Which solvable potential comes closest to a Coulomb potential with an exponential core in two dimensions?

In the continuum in two dimensions, H = −½∇² + V(r) in atomic units, with V(r) = −1/r + 10e^(−2r). With n radial nodes, bound the levels (n = 0, |m| = 1), (n = 1, m = 0), (n = 1, |m| = 1) and (n = 2, m = 0) by pointwise comparison with solvable potentials. Errors, in brackets, are relative to the binding energy.

Bounds are rounded outwards (lower ones down, upper ones up); bounds on U − W may have an extra margin. Errors and the gap come from the printed numbers.

Let U be V plus the centrifugal term. If U − W ≥ c everywhere, min–max puts each level above c plus W's level, and U − W ≤ c puts it below. Each c is proved in interval arithmetic, for rounded parameters. Only some of the forms tried are listed. On each side the last is the best, leaving aside any that barely improves on a simpler one. Errors are measured from the middle of the node count's interval.

For n = 0, |m| = 1, U = −1/r + 10e^(−2r) + 0.375/r², and a validated node count gives −0.14062 < E < −0.14061.
- The Kratzer form, W = ½[s(s − 1)/r² − b/r], has the level ½[−b²/(2n + 2s)²]. With s = 1.49 and b = 1.36: W = 0.36505/r² − 0.68/r and U − W ≥ −0.0825, tightest at r ≈ 3.3. Adding ½[−(1.36/2.98)²] ≈ −0.1041 gives E ≥ −0.187 (33%).
- The Morse form, W = ½[α²b²(e^(−2α(r − s)) − 2e^(−α(r − s)))], has the level ½[−α²(b − n − ½)²] if b > n + ½, on the whole line, which only lowers it. With α = 0.65, s = 2.71 and b = 0.859: W = 0.15587736125[e^(−1.3(r − 2.71)) − 2e^(−0.65(r − 2.71))] and U − W ≥ −0.12259, tightest at r ≈ 2.2 and 5.4. Adding ½[−(0.65·0.359)²] ≈ −0.02723 gives E ≥ −0.1499 (6.6%).
- Kratzer, with s = 2.88 and b = 3.9: W = 2.7072/r² − 1.95/r and U − W ≤ 0.09739, tightest at r ≈ 1.4 and 4.7. Adding ½[−(3.9/5.76)²] ≈ −0.22922 gives E ≤ −0.1318 (6.3%).
- The Eckart form, W = ½[s(s − 1)α²/sinh²(αr) − bα coth(αr)], has the level ½[−b²/(2n + 2s)² − α²(n + s)²] if b > 2α(n + s)². With α = 0.068, s = 2.94 and b = 4.21: W = 0.0131867232/sinh²(0.068r) − 0.14314 coth(0.068r) and U − W ≤ 0.14337, tightest at r ≈ 1.5, 4.6 and ∞. Adding ½[−(4.21/5.88)² − 0.19992²] ≈ −0.27630 gives E ≤ −0.1329 (5.5%).
The gap is 12%. This is how far the two best curves lie from U:
r | 1.8 | 3 | 4.8 | 7.1 | 10
probability inside r | 2% | 15% | 51% | 85% | 98%
Morse, below | 0.0105 | 0.0070 | 0.0010 | 0.0066 | 0.0291
Eckart, above | 0.0105 | 0.0114 | 0.0002 | 0.0100 | 0.0221

For n = 1, m = 0, U = −1/r + 10e^(−2r) − 0.125/r², and a validated node count gives −0.07245 < E < −0.07244.
- Coulomb, with s = 0.5 and b = 2: W = −0.125/r² − 1/r and U − W ≥ 0, tightest at r = ∞. Adding ½[−(2/3)²] ≈ −0.2222 gives E ≥ −0.223 (208%).
- The pseudoharmonic form, W = ½[s(s − 1)/r² + b²r²], has the level ½[b(4n + 2s + 1)]. With s = 1.56 and b = 0.0168: W = 0.4368/r² + 0.00014112r² and U − W ≤ −0.10075, tightest at r ≈ 0.75 and 16. Adding ½[0.0168·8.12] ≈ 0.06821 gives E ≤ −0.0325 (55%).
- Kratzer, with s = 2.35 and b = 2.71: W = 1.58625/r² − 1.355/r and U − W ≤ 0.01842, tightest at r ≈ 1.1 and 9.6. Adding ½[−(2.71/6.7)²] ≈ −0.08180 gives E ≤ −0.0633 (13%).

For n = 1, |m| = 1, U = −1/r + 10e^(−2r) + 0.375/r², and a validated node count gives −0.05977 < E < −0.05976.
- Coulomb, with s = 1.5 and b = 2: W = 0.375/r² − 1/r and U − W ≥ 0, tightest at r = ∞. Adding ½[−(2/5)²] ≈ −0.08000 gives E ≥ −0.0800 (34%).
- Morse, with α = 0.37, s = 3.08 and b = 1.81: W = 0.224249045[e^(−0.74(r − 3.08)) − 2e^(−0.37(r − 3.08))] and U − W ≥ −0.06467, tightest at r ≈ 2.3 and 11. Adding ½[−(0.37·0.31)²] ≈ −0.00658 gives E ≥ −0.0713 (19%).
- The Pöschl–Teller form, W = ½[α²s(s − 1)/sinh²(αr) − α²b(b + 1) sech²(αr)], has the level ½[−α²(b − s − 2n)²] if b > s + 2n. With α = 0.17, s = 1.47 and b = 4.2: W = 0.009983505/sinh²(0.17r) − 0.315588 sech²(0.17r) and U − W ≥ −0.06079, tightest at r ≈ 2.6 and 12. Adding ½[−(0.17·0.73)²] ≈ −0.00770 gives E ≥ −0.0685 (15%).
- Pseudoharmonic, with s = 1.95 and b = 0.0123: W = 0.92625/r² + 0.000075645r² and U − W ≤ −0.08146, tightest at r ≈ 0.74 and 19. Adding ½[0.0123·8.9] ≈ 0.05474 gives E ≤ −0.0267 (55%).
- Pöschl–Teller, with α = 0.06, s = 1.98 and b = 8.28: W = 0.00349272/sinh²(0.06r) − 0.13830912 sech²(0.06r) and U − W ≤ 0.00001, tightest at r ≈ 13 and ∞. Adding ½[−(0.06·4.3)²] ≈ −0.03328 gives E ≤ −0.0332 (44%).
- Kratzer, with s = 2.58 and b = 2.61: W = 2.0382/r² − 1.305/r and U − W ≤ 0.01399, tightest at r ≈ 11. Adding ½[−(2.61/7.16)²] ≈ −0.06644 gives E ≤ −0.0524 (12%).

For n = 2, m = 0, U = −1/r + 10e^(−2r) − 0.125/r², and a validated node count gives −0.03811 < E < −0.03810.
- Coulomb, with s = 0.5 and b = 2: W = −0.125/r² − 1/r and U − W ≥ 0, tightest at r = ∞. Adding ½[−(2/5)²] ≈ −0.08000 gives E ≥ −0.0800 (110%).
- Pseudoharmonic, with s = 1.53 and b = 0.00476: W = 0.40545/r² + 0.0000113288r² and U − W ≤ −0.04279, tightest at r ≈ 0.72 and 36. Adding ½[0.00476·12.06] ≈ 0.02870 gives E ≤ −0.0140 (63%).
- Pöschl–Teller, with α = 0.032, s = 1.55 and b = 11.5: W = 0.00043648/sinh²(0.032r) − 0.0736 sech²(0.032r) and U − W ≤ 0.00043, tightest at r ≈ 24 and ∞. Adding ½[−(0.032·5.95)²] ≈ −0.018126 gives E ≤ −0.0176 (54%).
- Kratzer, with s = 2.25 and b = 2.35: W = 1.40625/r² − 1.175/r and U − W ≤ 0.00501, tightest at r ≈ 18. Adding ½[−(2.35/8.5)²] ≈ −0.03822 gives E ≤ −0.0332 (13%).

By these comparisons, the step from (n = 0, |m| = 1) up to (n = 1, m = 0) is between −0.10 and 0.09, which leaves their order open.